Casimir inequalities for a spin-½ Heisenberg strip with five sites, two triangles and one pendant spin per cell

Each cell n ∈ ℤ has spins aₙ, bₙ, cₙ, dₙ and fₙ of length ½ (ħ = 1), and

H = Σₙ [aₙ·bₙ + aₙ·cₙ + bₙ·cₙ + bₙ·dₙ + cₙ·dₙ + dₙ·fₙ + dₙ·aₙ₊₁].

Bound the ground-state energy per cell, e, in exact rationals by adding angular momenta.

Bounds and percentage ranges are rounded outwards (lower ends down, upper ends up), but a fraction's decimal after ≈ is rounded to the nearest. The gap and percentages come from the printed bounds.

Averaged over n, let x = ⟨aₙ·bₙ + aₙ·cₙ⟩/2, y = ⟨bₙ·cₙ⟩, z = ⟨bₙ·dₙ + cₙ·dₙ⟩/2, u = ⟨dₙ·fₙ⟩ and v = ⟨dₙ·aₙ₊₁⟩, so that e = 2x + y + 2z + u + v. A block here is two groups of spins, with one coupling inside each and one between them. The pairs in a group of total length A add up to [A(A + 1) − Σs(s + 1)]/2, and groups of lengths A ≥ B have a scalar product in [−B(A + 1), AB]. A block's lowest level, averaged over its images under the lattice's symmetries, is a linear inequality on the means, and a linear program combines these.

Single bonds give x ≥ −3/4, y ≥ −3/4, z ≥ −3/4, u ≥ −3/4 and v ≥ −3/4, so e ≥ −3/2 − 3/4 − 3/2 − 3/4 − 3/4 = −21/4 = −5.25.

Blocks of three spins:
- (a₁ + b₁ + c₁)² ≥ 3/4 (spin ½ or more) puts its three pairs' sum at or above (3/4 − 3×3/4)/2, so 2x + y ≥ −3/4 (the last optimum had −9/4).
- d₁·(b₁ + c₁) ≥ −½×(1 + 1), so z ≥ −1/2 (was −3/4).
- d₁·(f₁ + a₂) ≥ −½×(1 + 1), so u + v ≥ −1 (was −3/2).
Then e = (2x + y) + 2z + (u + v) ≥ −3/4 − 1 − 1 = −11/4 = −2.75. An optimal point is x = −1/2, y = 1/4, z = −1/2, u = −1/2, v = −1/2.

Blocks of four spins:
- d₁·(b₁ + c₁ + f₁) ≥ −½×(3/2 + 1), so 2z + u ≥ −5/4 (was −3/2).
- d₁·(c₁ + f₁ + a₂) ≥ −½×(3/2 + 1), so z + u + v ≥ −5/4 (was −3/2).
- d₁·(b₁ + c₁ + a₂) ≥ −½×(3/2 + 1), so 2z + v ≥ −5/4 (was −3/2).
Then e = (2x + y) + (1/3)(2z + u) + (2/3)(z + u + v) + (1/3)(2z + v) ≥ −3/4 − 5/12 − 5/6 − 5/12 = −29/12 ≈ −2.4167. An optimal point is x = −5/12, y = 1/12, z = −5/12, u = −5/12, v = −5/12.

Blocks of five spins:
- d₁·(b₁ + c₁ + f₁ + a₂) ≥ −½×(2 + 1), so 2z + u + v ≥ −3/2 (was −5/3).
Then e = (2x + y) + (2z + u + v) ≥ −3/4 − 3/2 = −9/4 = −2.25. An optimal point is x = −1/2, y = 1/4, z = −1/2, u = −1/4, v = −1/4. Such blocks of six gain nothing in x, y, z, u and v alone.

All two-group blocks of up to six among seven consecutive spins (ordered a₁, b₁, c₁, d₁, f₁, a₂, …), with 22 unknowns, stay at −9/4.

From above, take products of blocks in which two groups at full length are coupled to their least total spin. The projection theorem gives the moments, and a bond between blocks has their product. Periods of 1 and 2 cells were searched.
- Single spins, repeated every two cells: point a₁, d₁, b₂, c₂, f₂ up and b₁, c₁, f₁, a₂, d₂ down. Then x = −1/4, y = 1/4, z = −1/4, u = −1/4 and v = −1/4, so e ≤ −5/4 = −1.25.
- Pairs, repeated every cell: couple b₁ with c₁ to a singlet, so that ⟨b₁·c₁⟩ = −3/4; likewise d₁ with f₁; point a₁ up. Then x = 0, y = −3/4, z = 0, u = −3/4 and v = 0, so e ≤ −3/2 = −1.5.
- Up to five spins, repeated every two cells: couple b₁ + c₁ + f₁ (spin 3/2) with a₁ + d₁ (spin 1) to total spin ½, pointing up, so that, for example, ⟨a₁·b₁⟩ = −5/12, ⟨bᶻ₁⟩ = 5/18 and ⟨aᶻ₁⟩ = −1/6; likewise b₂ + c₂ + f₂ with a₂ + d₂, pointing down. Then x = −5/12, y = 1/4, z = −5/12, u = −5/12 and v = −1/36, so e ≤ −67/36 ≈ −1.8611.

Numerically, locally translation-invariant density matrices on 11 spins certify e ≥ −2.087 (0.8 s for the best cluster tried), and a matrix-product state of bond dimension 32 certifies e ≤ −2.070 (2 s). The gap between the rational bounds −9/4 and −67/36 is 0.389, about 19% of |e| ≈ 2.070. By the numerical bounds, the rational lower bound's own error is 41 to 47% of that gap.

The matrix-product state has x = −0.468, y = 0.250, z = −0.375, u = −0.425 and v = −0.210 (uncertified). Its excess over −9/4 is the sum of each inequality's slack times its multiplier:

inequality | slack | multiplier | product
2x + y ≥ −3/4 | 0.064 | 1 | 0.064
2z + u + v ≥ −3/2 | 0.115 | 1 | 0.115

These products, from the rounded means, add up to 0.179.

With coupling J on the v bonds, e = 2x + y + 2z + u + Jv. The inequalities above give:

J | optimal x, y, z, u, v | e ≥
0 to 1 | −1/2, 1/4, −1/2, −1/4, −1/4 | −2 − (1/4)J
1 to 4 | −1/4, −1/4, −1/4, −1/4, −3/4 | −3/2 − (3/4)J